Anisotropic chiral Rabi model: seventh level of a sector

A doublet (σz = ±1, σ₊ = σ₋† = |↑⟩⟨↓|) couples to untruncated oscillators a and b. In units of a's quantum,
H = a†a + 1.25b†b + 1.5σz + 0.4(aσ₊ + a†σ₋) + 0.6(b†σ₊ + bσ₋).
Enclose the seventh-lowest eigenvalue E among the states that H connects to |0,0,↓⟩ (no quanta in a, none in b).

Bounds are rounded outwards (lower ones down, upper ones up). Gaps come from the printed numbers.

aσ₊ annihilates |0,0,↓⟩, and b†σ₊ and a†σ₋ alternately generate |0,0,↓⟩, |0,1,↑⟩, |1,1,↓⟩, |1,2,↑⟩, |2,2,↓⟩, …. In this chain d(n) = ⟨n|H|n⟩ and β(n) = ⟨n−1|H|n⟩², counting sites from 0.
|j,j,↓⟩: d(2j) = j + 1.25j − 1.5 = 2.25j − 1.5, β(2j) = 0.16j.
|j,j+1,↑⟩: d(2j+1) = j + 1.25(j+1) + 1.5 = 2.25j + 2.75, β(2j+1) = 0.36(j+1).
Thus d = −1.5, 2.75, 0.75, 5, 3, 7.25, 5.25, 9.5, … and β = 0, 0.36, 0.16, 0.72, 0.32, 1.08, 0.48, 1.44, ….

For any weight q > 0, a link can lower the energy by at most qψ(n)² + (β/q)ψ(n−1)², by a completed square. So H ≥ diag R, with R(n) = d(n) − q(n) − β(n+1)/q(n+1) and q(0) = 0. For the tail, q(2j) = 0.4j and q(2j+1) = 0.8(j+1) give
R(2j) = 2.25j − 1.5 − 0.4j − 0.45 = 1.85j − 1.95,
R(2j+1) = 2.25j + 2.75 − 0.8(j+1) − 0.4 = 1.45j + 1.55.
Beyond site 11, R(n) ≥ R(12) = 9.15 ≥ x = 6.901, so there the pivots of H − x, eliminated inwards by p(n) = d(n) − x − β(n+1)/p(n+1), are at least q(n). From q(12) = 2.4, rounding down:
p(11): 7.099 − 0.96/2.4 → 6.699
p(10): 2.849 − 2.16/6.699 → 2.526
p(9): 4.849 − 0.8/2.526 → 4.532
p(8): 0.599 − 1.8/4.532 → 0.201
p(7): 2.599 − 0.64/0.201 → −0.586
p(6): −1.651 + 1.44/0.586 → 0.806
p(5): 0.349 − 0.48/0.806 → −0.247
p(4): −3.901 + 1.08/0.247 → 0.471
p(3): −1.901 − 0.32/0.471 → −2.581
p(2): −6.151 + 0.72/2.581 → −5.873
p(1): −4.151 + 0.16/5.873 → −4.124
p(0): −8.401 + 0.36/4.124 → −8.314
With six negative pivots, Sylvester's law of inertia allows at most six levels below x, so E ≥ 6.901.

Cutting the chain after site 11 can only raise each level (Ritz). At x = 6.903, rounding up:
p(11): 7.097 → 7.097
p(10): 2.847 − 2.16/7.097 → 2.543
p(9): 4.847 − 0.8/2.543 → 4.533
p(8): 0.597 − 1.8/4.533 → 0.2
p(7): 2.597 − 0.64/0.2 → −0.603
p(6): −1.653 + 1.44/0.603 → 0.736
p(5): 0.347 − 0.48/0.736 → −0.305
p(4): −3.903 + 1.08/0.305 → −0.362
p(3): −1.903 + 0.32/0.362 → −1.019
p(2): −6.153 + 0.72/1.019 → −5.446
p(1): −4.153 + 0.16/5.446 → −4.123
p(0): −8.403 + 0.36/4.123 → −8.315
Seven are negative, so E < 6.903.

Likewise, with more digits and enough sites to converge, for levels 1 to 8:
level | uncoupled | lower | upper
1 | −1.5 | −1.5845 | −1.5844
2 | 0.75 | 0.5178 | 0.5179
3 | 2.75 | 2.6340 | 2.6341
4 | 3 | 2.9005 | 2.9006
5 | 5 | 4.7636 | 4.7637
6 | 5.25 | 5.2830 | 5.2831
7 | 7.25 | 6.9025 | 6.9026
8 | 7.5 | 7.6533 | 7.6534
Levels 3 and 4 stay at least 0.266 apart.

Levels 6 to 8 have the mean spacing D ≈ 1.19. Each row is a separate certificate, whose pivots keep more digits than the worked ones.
last site kept | lower (pivots) | upper (chain cut there) | gap/D | time
6 | 5.45 (tail) | 7.69 | 1.9 | 3 ms
7 | 5.45 (tail) | 7.65 | 1.8 | 3 ms
9 | 6.896 | 6.925 | 0.024 | 3 ms
10 | 6.9012 | 6.9051 | 0.0033 | 3 ms
12 | 6.9025557 | 6.9025633 | 6.4e-6 | 3 ms
14 | 6.9025588558 | 6.9025588610 | 4.4e-9 | 3 ms
(tail): set by the least R further out.

The uncertified eigenvector's largest weights are 83.5% on |4,4,↓⟩, 7.3% on |4,5,↑⟩ and 5.2% on |3,4,↑⟩, with ⟨a†a⟩ ≈ 3.91, ⟨b†b⟩ ≈ 4.05 and ⟨σz⟩ ≈ −0.717.